A lower bound from overlapping impurity models for resorcinol in the Hubbard model

The molecule is C₆H₆O₂, with the SMILES Oc1cccc(O)c1. Its eight heavy atoms, numbered in that order, have one π orbital each, and the eight bonds are 1–2–…–7, 2–8 and 6–8. The Hamiltonian is H = −t Σ hᵢⱼ + Σ εᵢnᵢ + U Σ nᵢ↑nᵢ↓, where hᵢⱼ = Σσ (c†ᵢσ cⱼσ + h.c.) hops along a bond. Here t = 1 and U = 4, so energies are in units of t. The site energy εᵢ is −4 on oxygens 1 and 7, and 0 elsewhere.

We bound E₀, the lowest energy of this finite lattice model with 10 π electrons, by writing H as small impurity models plus free electrons.

Bounds are rounded outwards (lower ones down, upper ones up). Gaps and their percentages come from the printed numbers.

The Hückel levels are −4.282, −4.249, −1.865, −0.943, −0.854, 1.032, 1.103 and 2.058, so 10 free electrons close a shell below a gap of 1.886. The best determinant found, which breaks spin symmetry with |n↑ − n↓| up to 0.75, gives −11.316 and a Lanczos vector of spin 0 over 3136 determinants gives E₀ ≤ −12.162. The difference, 0.846, serves as the correlation energy.

Let P be the spin-summed density matrix of free electrons at a temperature τ, with the two-electron atoms 1 and 7 raised by U/2. For τ = 0.7, the best of seven tried for single atoms, the chemical potential is 0.22 and the occupations, each rounded from its full value, are 1.97, 1.96, 1.86, 1.64, 1.57, 0.47, 0.41 and 0.13. In P, atom i is tied to just one other orbital, its bath fᵢ ∝ Σ Pᵢⱼcⱼ over j ≠ i. Since 4n↑n↓ = 2(n − 1)² + 2(n − 1), we take from H, for each atom, the two-orbital piece 2(nᵢ − 1)² − vΣσ(c†ᵢσfᵢσ + h.c.) + a(nᵢ − 1) + b(Σσ f†ᵢσfᵢσ − 1), with fᵢ normalized. What remains has no interaction, and the lowest energies of all the parts add up to a lower bound, although the fᵢ overlap. A piece's lowest energy is taken over all electron numbers. Below, fᵢ is row i of 100P, rounded and without its smallest entries, for the first of the equivalent atoms; v, a and b are tuned; and the slack is the piece's mean in the symmetry-averaged trial state less its bound.

atoms | fᵢ ∝ | v | a | b | energy ≥ | slack
1, 7 | 32c₂ − 9c₃ − 9c₈ + 3c₅ − 2c₄ − 2c₆ | 0.05 | −2.22 | −0.01 | −0.2317 | 0.002
2, 6 | 48c₈ + 47c₃ + 32c₁ − 10c₅ − 2c₇ | 0.68 | −0.46 | −0.45 | −0.6881 | 0.089
3, 5 | 50c₄ + 47c₂ − 10c₆ − 9c₁ − 3c₅ + 3c₇ | 0.6 | −0.52 | −0.27 | −0.5665 | 0.085
4 | 50c₃ + 50c₅ − 10c₈ − 2c₁ − 2c₇ | 0.62 | −0.59 | −0.4 | −0.5956 | 0.083
8 | 48c₂ + 48c₆ − 10c₄ − 9c₁ − 9c₇ | 0.54 | −0.59 | −0.33 | −0.4840 | 0.093

The 8 pieces add up to at least −4.0522. H's one-body matrix less theirs has eigenvalues e = −1.905, −1.865, 0.588, 0.827, 0.831 (twice), 0.834 and 1.628, and the remainder is Σ e(n − 1) over those orbitals, plus Σεᵢ + (U/2)(10 − 8) = −4. With 10 electrons Σ e(n − 1) is at least −4.818, so E₀ ≥ −4 − 4.818 − 4.0522 = −12.8702. The 8 pieces' slacks add up to 0.528, which is 75% of the 0.7082 between this and the upper bound. The pieces take so much hopping that the gap at the Fermi level shrinks from 1.886 to almost nothing in the remainder.

With P unrounded, τ sets how far the baths reach. A piece can also be a bond with its baths (orthogonalized to it and each other), any one-body terms and tuned shares of U. Each bound is found and verified in about 0.3 s for atoms and 1 s for bonds, and gaps are shares of the correlation energy.

τ | neighbours' share of Σ Pᵢⱼ², i ≠ j | E₀ ≥ from 8 atoms | gap | E₀ ≥ from 8 bonds | gap
0.1 | 85% | −13.020 | 101% | −12.543 | 45%
0.2 | 86% | −13.006 | 100% | −12.540 | 45%
0.3 | 88% | −12.963 | 95% | −12.534 | 44%
0.5 | 93% | −12.896 | 87% | −12.466 | 36%
0.7 | 96% | −12.874 | 84% | −12.394 | 27%
1 | 98% | −12.887 | 86% | −12.349 | 22%
2 | 99.6% | −12.996 | 99% | −12.480 | 38%

At τ = 1, the 10 connected triples with their baths (up to six orbitals, 37 s) give E₀ ≥ −12.231, a gap of 8.2%. Without baths, the bounds and gaps are −16.378 (498%) for atoms, −14.909 (325%) for bonds, −13.089 (110%) for triples and −12.644 (57%) for connected sets of four. At best, −12.231 ≤ E₀ ≤ −12.162.